Onsager's lower bound for U⁶⁷⁺

U⁶⁷⁺ (manganese-like uranium) has 25 electrons and a fixed nucleus, with H = Σᵢ(−½∇ᵢ² − 92/rᵢ) + W (continuum, nonrelativistic, atomic units), where W sums 1/rᵢⱼ over 300 pairs. Bound its lowest energy E by replacing W with a one-electron potential.

Bounds are rounded outwards (lower ones down, upper ones up). Gaps and percentages come from the printed numbers.

The Hartree–Fock determinant [Ar] 3d⁷ ⁴F gives E ≤ −21269. Its repulsion, 2562, is a spherical Hartree energy of 2820 less X = 258 for exchange and self-interaction. Dropping W leaves hydrogenic shells with 2, 8 and 15 electrons, so E ≥ −92²(2/2 + 8/8 + 15/18) ≥ −23982.

Smear each electron into a unit cloud ∝ exp(−|x − xᵢ|²/s²). By Newton's theorem two clouds repel by at most 1/rᵢⱼ, and the 25 clouds minus any screening charge σ have positive Coulomb energy, a square that we drop. If σ is a sum of Gaussians with charges q and radii a,

W ≥ Σᵢu(rᵢ) − D,  u(r) = Σq erf(r/√(a² + s²))/r − 1/(√(2π)s),  D = ΣΣqq′/√(π(a² + a′²)).

The electrons are now independent, so E is at least the sum of the 25 lowest levels of −½∇² − 92/r + u, less D. One Gaussian, with q = 23.3, a = 0.087 and s = 0.031, makes u = 23.3 erf(r/√0.00853)/r − 1/(0.031√(2π)) and D = 23.3²/(0.087√(2π)) ≤ 2489.45. Sturm counts bound the levels from below, per electron: 1s² −3964.04, 2s² −830.60, 2p⁶ −819.42, 3s² −327.70, 3p⁶ −319.27, 3d⁷ −299.62, so E ≥ −19174.16 − 2489.45 ≥ −21664.

Mean radii run from 0.016 to 0.16, so let each electron take, at each r, the allowed s that makes u largest. Each row refits the parameters (the first four rows start from the later ones), and its gap is measured from −21269.

Gaussians in σ | total charge | allowed widths | E ≥ | gap | gap/X | seconds
1 | 23.3 | 0.031 | −21664 | 395 | 1.53 | 0.6
3 | 25.23 | 0.028 | −21620 | 351 | 1.36 | 0.6
3 | 24.92 | 0.019, 0.046 | −21542 | 273 | 1.06 | 0.7
3 | 25 | 0.015, 0.028, 0.054 | −21524 | 255 | 0.988 | 0.8
1 | 22.3 | all | −21594 | 325 | 1.26 | 0.4
2 | 24.7 | all | −21509 | 240 | 0.930 | 0.5
3 | 24.9 | all | −21504 | 235 | 0.911 | 2
4 | 25 | all | −21504 | 235 | 0.911 | 2

Of the first row's gap, more Gaussians alone remove 11%, free widths alone 18%, and both 41%.

With the single width 0.028, (q, a) = (0.83, 0.029), (7.2, 0.048), (17.2, 0.13) gives D ≤ 2597.76 and, per electron, the lower bounds 1s² −3938.49, 2s² −825.76, 2p⁶ −810.84, 3s² −323.69, 3p⁶ −315.50, 3d⁷ −298.29, so E ≥ −19021.95 − 2597.76 ≥ −21620.

The last row's (q, a) = (1.5, 0.015), (5.4, 0.042), (7.8, 0.097), (10.3, 0.15) gives D ≤ 2684.33 (the unrounded sum of self-energies near 59.8, 277, 250, 282 and cross terms near 205, 135, 116, 450, 403, 507). At a few radii, with one term for each Gaussian and the smeared electron's self-energy last, adding the terms as rounded:

r | best s | u(r) | screened charge 92 − ru
0.01 | 0.011 | 83 + 138 + 90 + 77 − 36 = 352 | 88.5
0.02 | 0.014 | 62 + 129 + 89 + 77 − 28 = 329 | 85.4
0.05 | 0.023 | 29.7 + 92.9 + 81.4 + 73.9 − 17.3 = 260.6 | 79.0
0.1 | 0.039 | 15.0 + 53.3 + 64.3 + 65.8 − 10.2 = 188.2 | 73.2
0.2 | 0.074 | 7.5 + 27.0 + 38.2 + 46.8 − 5.4 = 114.1 | 69.2

Its lowest levels, beside those of the bare nucleus:

subshell | electrons | −92²/2n² | level ≥ | running sum
1s | 2 | −4232 | −3896.00 | −7792.00
2s | 2 | −1058 | −820.08 | −9432.16
2p | 6 | −1058 | −802.15 | −14245.06
3s | 2 | −470 | −318.97 | −14883.00
3p | 6 | −470 | −310.75 | −16747.50
3d | 7 | −470 | −295.91 | −18818.87

So E ≥ −18818.87 − 2684.33 ≥ −21504, and the gap of 235 is 1.1% of the upper bound's size and 9.2% of the repulsion. Deleting each Gaussian in turn, without refitting, costs 52, 285, 255 and 282.

Evaluating each step in the determinant splits the gap (uncertified):

source | first row | last row
smearing | 199.4 | 105.3
square: clouds about their spherical mean | 150.7 | 127.4
square: that mean minus σ | 39.8 | 0.2
the rest: orbital relaxation, mesh and rounding | 5.1 | 2.1

The hole energy, u minus the potential of σ, stands in for exchange. Per electron:

orbital | ⟨r⟩ | s there | exchange | hole energy | ratio
1s | 0.016 | 0.013 | −32.3 | −49.2 | 1.5
2s | 0.068 | 0.029 | −12.9 | −22.7 | 1.8
2p | 0.058 | 0.026 | −12.9 | −25.4 | 2.0
3s | 0.16 | 0.059 | −6.11 | −11.4 | 1.9
3p | 0.16 | 0.059 | −5.88 | −12.1 | 2.1
3d | 0.13 | 0.048 | −6.09 | −13.0 | 2.1

Summed over the determinant's electrons, hole energies overshoot exchange by 34, 95 and 96 in shells n = 1, 2 and 3. The gap is 80% of the 3d orbital's binding energy, 292.